A lower bound worked in full for Cl₂⁺ at 2.8 Å, (5e, 4o)

The bond is stretched from 1.92 to 2.8 Å. H is the Coulomb Hamiltonian of 5 electrons in the 4 natural orbitals of a ²B₃g CASSCF/cc-pVDZ solution, with 14 inner orbitals (4 ag, 1 b₂g, 1 b₃g, 4 b₁u, 2 b₂u, 2 b₃u) kept full.

Orbitals (D2h labels; main atomic weights):
1 (b₂g): π*; Cl 3p 100%
2 (ag): σ; Cl 3p 99%
3 (b₃g): π*; Cl 3p 100%
4 (b₁u): σ*; Cl 3p 99%

With E_pq = Σ_σ a†_pσ a_qσ, and leaving out the constant energy of the nuclei and inner orbitals, H = Σ h_pq E_pq + ½ Σ (pq|rs)(E_pq E_rs − δ_qr E_ps). The integrals below, rounded to whole millihartrees (mEh), define this finite model, whose lower bounds say nothing about the continuum. Those not related to them by permutation symmetry are zero.
h₁₁ = −2143, h₂₂ = −2126, h₃₃ = −2143, h₄₄ = −2048
(11|11) = 369, (22|22) = 377, (33|33) = 371, (44|44) = 398, (11|22) = 339, (11|33) = 338, (11|44) = 350, (22|33) = 340, (22|44) = 384, (33|44) = 350
(12|12) = 15, (13|13) = 16, (14|14) = 17, (23|23) = 15, (24|24) = 175, (34|34) = 17

Enclose its lowest doublet energy E by a trial state and a certificate short enough to check.

Energy bounds are rounded outwards (lower ones down, upper ones up), and floors on eigenvalues and the certificate's constant are rounded down. Gaps come from the printed energies.

The determinant Φ with occupations |2210⟩ has E₀ = 2h₁₁ + 2h₂₂ + h₃₃ + (11|11) + (22|22) + 4(11|22) + 2(11|33) + 2(22|33) − 2(12|12) − (13|13) − (23|23) = −7284. These orthogonal functions have its spin:
E₄₂²Φ/2, with coupling to Φ (24|24) = 175, lies −2h₂₂ + 2h₄₄ − (22|22) + (44|44) − 4(11|22) + 4(11|44) − 2(22|33) + 2(33|44) + 2(12|12) − 2(14|14) + (23|23) − (34|34) = 235 above it
On Φ and these, H − E₀ has the lower triangle [0; 175, 235]. The coefficients 1, −0.53 give E ≤ −7284 − 119.4885/1.2809 ≤ −7377.28. Full CI, which is numerically exact, gives E ≤ −7377.611, so the correlation energy E₀ − E is 93.611 mEh.

On 5 electrons, H is a sum over pairs of K = (h + h′)/4 + v, where h and h′ act on the pair's two electrons and v is their repulsion. A doublet has on average 4 singlet and 6 triplet pairs. Each costs at least K's lowest eigenvalue for its spin (the D condition). The normalized pair 11 has 2×(−2143)/4 + 369 = −702.5, and 12 has (−2143 − 2126)/4 + 339 ± 15. Here are K's blocks, as rounded lower triangles, each with a floor on its eigenvalues that was proved by exact elimination.
Singlet 11, 22, 33, 44: [−702.5; 15.0, −686.0; 16.0, 15.0, −700.5; 17.0, 175.0, 17.0, −626.0] ≥ −833.6
Singlet 12: at least −713.3
Singlet 13: −717.5
Singlet 14: at least −680.8
Singlet 23: at least −712.3
Singlet 24: −484.5
Singlet 34: at least −680.8
Triplet 12: at least −743.3
Triplet 13: −749.5
Triplet 14: at least −714.8
Triplet 23: at least −742.3
Triplet 24: −834.5
Triplet 34: at least −714.8
So E ≥ −4×833.6 − 6×834.5 = −8341.4, a gap of 1030% of the correlation energy.

Holes give the Q condition. The full shell has the Fock elements F₁₁ = −2143 + 369 + 2×339 − 15 + 2×338 − 16 + 2×350 − 17 = 232, F₂₂ = −2126 + 377 + 2×339 − 15 + 2×340 − 15 + 2×384 − 175 = 172, F₃₃ = −2143 + 371 + 2×338 − 16 + 2×340 − 15 + 2×350 − 17 = 236 and F₄₄ = −2048 + 398 + 2×350 − 17 + 2×384 − 175 + 2×350 − 17 = 309, and the energy tr(h + F) = −7511. Its 3 holes have −F for h and the same repulsion, and form 1.5 singlet and 1.5 triplet pairs.
Singlet 11, 22, 33, 44: [137.0; 15.0, 205.0; 16.0, 15.0, 135.0; 17.0, 175.0, 17.0, 89.0] ≥ −37.7
Singlet 12: 152.0
Singlet 13: 120.0
Singlet 14: 96.5
Singlet 23: 151.0
Singlet 24: 318.5
Singlet 34: 94.5
Triplet 12: 122.0
Triplet 13: 88.0
Triplet 14: 62.5
Triplet 23: 121.0
Triplet 24: −31.5
Triplet 34: 60.5
So E ≥ −7511 − 1.5×37.7 − 1.5×31.5 = −7614.8, a gap of 253%.

Subtracting squares first does better. Let γ_pq = ⟨E_pq⟩ and Γ_pq,rs = Σ_στ ⟨a†_pσ a†_qτ a_sτ a_rσ⟩ = Γ_qp,sr = Γ_rs,pq in a real state, so that ⟨H⟩ = Σ h_pq γ_pq + ½ Σ (pr|qs) Γ_pq,rs. ‖B‖² is ⟨B†B⟩ summed over any spin components, P†_pq = a†_p↑a†_q↓ + a†_q↑a†_p↓ (one term if p = q), and σ_pq = a†_p σ a_q with Pauli's matrices.
s₁ = ‖E₂₄ + 0.52E₄₂‖² = 0.2704γ₂₂ + γ₄₄ + 1.2704Γ₂₄,₄₂ + 1.04Γ₂₂,₄₄
s₂ = ‖P†₂₂ + 0.52P†₄₄ + 0.29P†₁₁‖² = 1.3545 − 0.0841γ₁₁ − γ₂₂ − 0.2704γ₄₄ + 0.04205Γ₁₁,₁₁ + 0.5Γ₂₂,₂₂ + 0.1352Γ₄₄,₄₄ + 0.29Γ₁₁,₂₂ + 0.1508Γ₁₁,₄₄ + 0.52Γ₂₂,₄₄
s₃ = ‖σ₄₄ − 0.73σ₂₂ − 0.02σ₃₃‖² = 1.5987γ₂₂ + 0.0012γ₃₃ + 3γ₄₄ − 1.5987Γ₂₂,₂₂ − 0.0292Γ₂₃,₂₃ − 0.0584Γ₂₃,₃₂ + 1.46Γ₂₄,₂₄ + 2.92Γ₂₄,₄₂ − 0.0012Γ₃₃,₃₃ + 0.04Γ₃₄,₃₄ + 0.08Γ₃₄,₄₃ − 3Γ₄₄,₄₄
s₄ = ‖P†₁₁ + 0.9P†₃₃‖² = 1.81 − γ₁₁ − 0.81γ₃₃ + 0.5Γ₁₁,₁₁ + 0.405Γ₃₃,₃₃ + 0.9Γ₁₁,₃₃
s₅ = ‖P†₂₂ + 0.44P†₄₄ + 0.27P†₃₃‖² = 1.2665 − γ₂₂ − 0.0729γ₃₃ − 0.1936γ₄₄ + 0.5Γ₂₂,₂₂ + 0.03645Γ₃₃,₃₃ + 0.0968Γ₄₄,₄₄ + 0.27Γ₂₂,₃₃ + 0.44Γ₂₂,₄₄ + 0.1188Γ₃₃,₄₄
s₆ = ‖σ₂₂ − 0.95σ₃₃ + 0.71σ₄₄‖² = 3γ₂₂ + 2.7075γ₃₃ + 1.5123γ₄₄ − 3Γ₂₂,₂₂ + 1.9Γ₂₃,₂₃ + 3.8Γ₂₃,₃₂ − 1.42Γ₂₄,₂₄ − 2.84Γ₂₄,₄₂ − 2.7075Γ₃₃,₃₃ + 1.349Γ₃₄,₃₄ + 2.698Γ₃₄,₄₃ − 1.5123Γ₄₄,₄₄

In ⟨H⟩ − 79s₁ − 23s₂ − 19.1s₃ − 14.3s₄ − 17s₅ − 0.2s₆, these coefficients change:
constant: −1.3545×23 − 1.81×14.3 − 1.2665×17 ≥ −78.57
γ₁₁: −2143 + 0.0841×23 + 14.3 ≈ −2126.77
γ₂₂: −2126 − 0.2704×79 + 23 − 1.5987×19.1 + 17 − 3×0.2 ≈ −2138.5
γ₃₃: −2143 − 0.0012×19.1 + 0.81×14.3 + 0.0729×17 − 2.7075×0.2 ≈ −2130.74
γ₄₄: −2048 − 79 + 0.2704×23 − 3×19.1 + 0.1936×17 − 1.5123×0.2 ≈ −2175.09
Γ₁₁,₁₁: 184.5 − 0.04205×23 − 0.5×14.3 ≈ 176.38
Γ₂₂,₂₂: 188.5 − 0.5×23 + 1.5987×19.1 − 0.5×17 + 3×0.2 ≈ 199.64
Γ₂₃,₂₃: 340 + 0.0292×19.1 − 1.9×0.2 ≈ 340.18
Γ₂₃,₃₂: 15 + 0.0584×19.1 − 3.8×0.2 ≈ 15.36
Γ₂₄,₂₄: 384 − 1.46×19.1 + 1.42×0.2 ≈ 356.4
Γ₂₄,₄₂: 175 − 1.2704×79 − 2.92×19.1 + 2.84×0.2 ≈ 19.43
Γ₃₃,₃₃: 185.5 + 0.0012×19.1 − 0.405×14.3 − 0.03645×17 + 2.7075×0.2 ≈ 179.65
Γ₃₄,₃₄: 350 − 0.04×19.1 − 1.349×0.2 ≈ 348.97
Γ₃₄,₄₃: 17 − 0.08×19.1 − 2.698×0.2 ≈ 14.93
Γ₄₄,₄₄: 199 − 0.1352×23 + 3×19.1 − 0.0968×17 + 1.5123×0.2 ≈ 251.85
Γ₁₁,₂₂: 15 − 0.29×23 = 8.33
Γ₁₁,₃₃: 16 − 0.9×14.3 = 3.13
Γ₁₁,₄₄: 17 − 0.1508×23 ≈ 13.53
Γ₂₂,₃₃: 15 − 0.27×17 = 10.41
Γ₂₂,₄₄: 175 − 1.04×79 − 0.52×23 − 0.44×17 = 73.4
Γ₃₃,₄₄: 17 − 0.1188×17 ≈ 14.98
Sharing each, unrounded, among its equal moments gives new integrals, and a new K.
Singlet 11, 22, 33, 44: [−710.62; 8.33, −669.98; 3.13, 10.41, −706.06; 13.53, 73.40, 14.98, −583.85] ≥ −712.57
Singlet 12: at least −712.32
Singlet 13: at least −710.38
Singlet 14: at least −708.47
Singlet 23: at least −711.78
Singlet 24: at least −702.57
Singlet 34: at least −712.56
Triplet 12: at least −742.32
Triplet 13: at least −742.38
Triplet 14: at least −742.47
Triplet 23: at least −742.49
Triplet 24: at least −741.44
Triplet 34: at least −742.43
So E ≥ −78.57 − 4×712.57 − 6×742.49 = −7383.79, a gap of 6.6%, and with the short trial state −7383.79 ≤ E ≤ −7377.28.

What each square buys, with the weights optimized afresh each time:
square | E ≥ with those up to it | E ≥ with all but it
s₁ | −7413.5 | −7661
s₂ | −7406.9 | −7400.2
s₃ | −7401.6 | −7405.9
s₄ | −7397.0 | −7398.0
s₅ | −7385.0 | −7394.2
s₆ | −7383.6 | −7385.0

A semidefinite program over all squares of aa, a†a† and a†a (DQG) certifies −7378.102 (a gap of 0.52%, in 0.02 s). Adding T1 and T2′, the sums of two squares of cubic operators whose three-electron terms cancel, gives −7377.612 (exact but for rounding).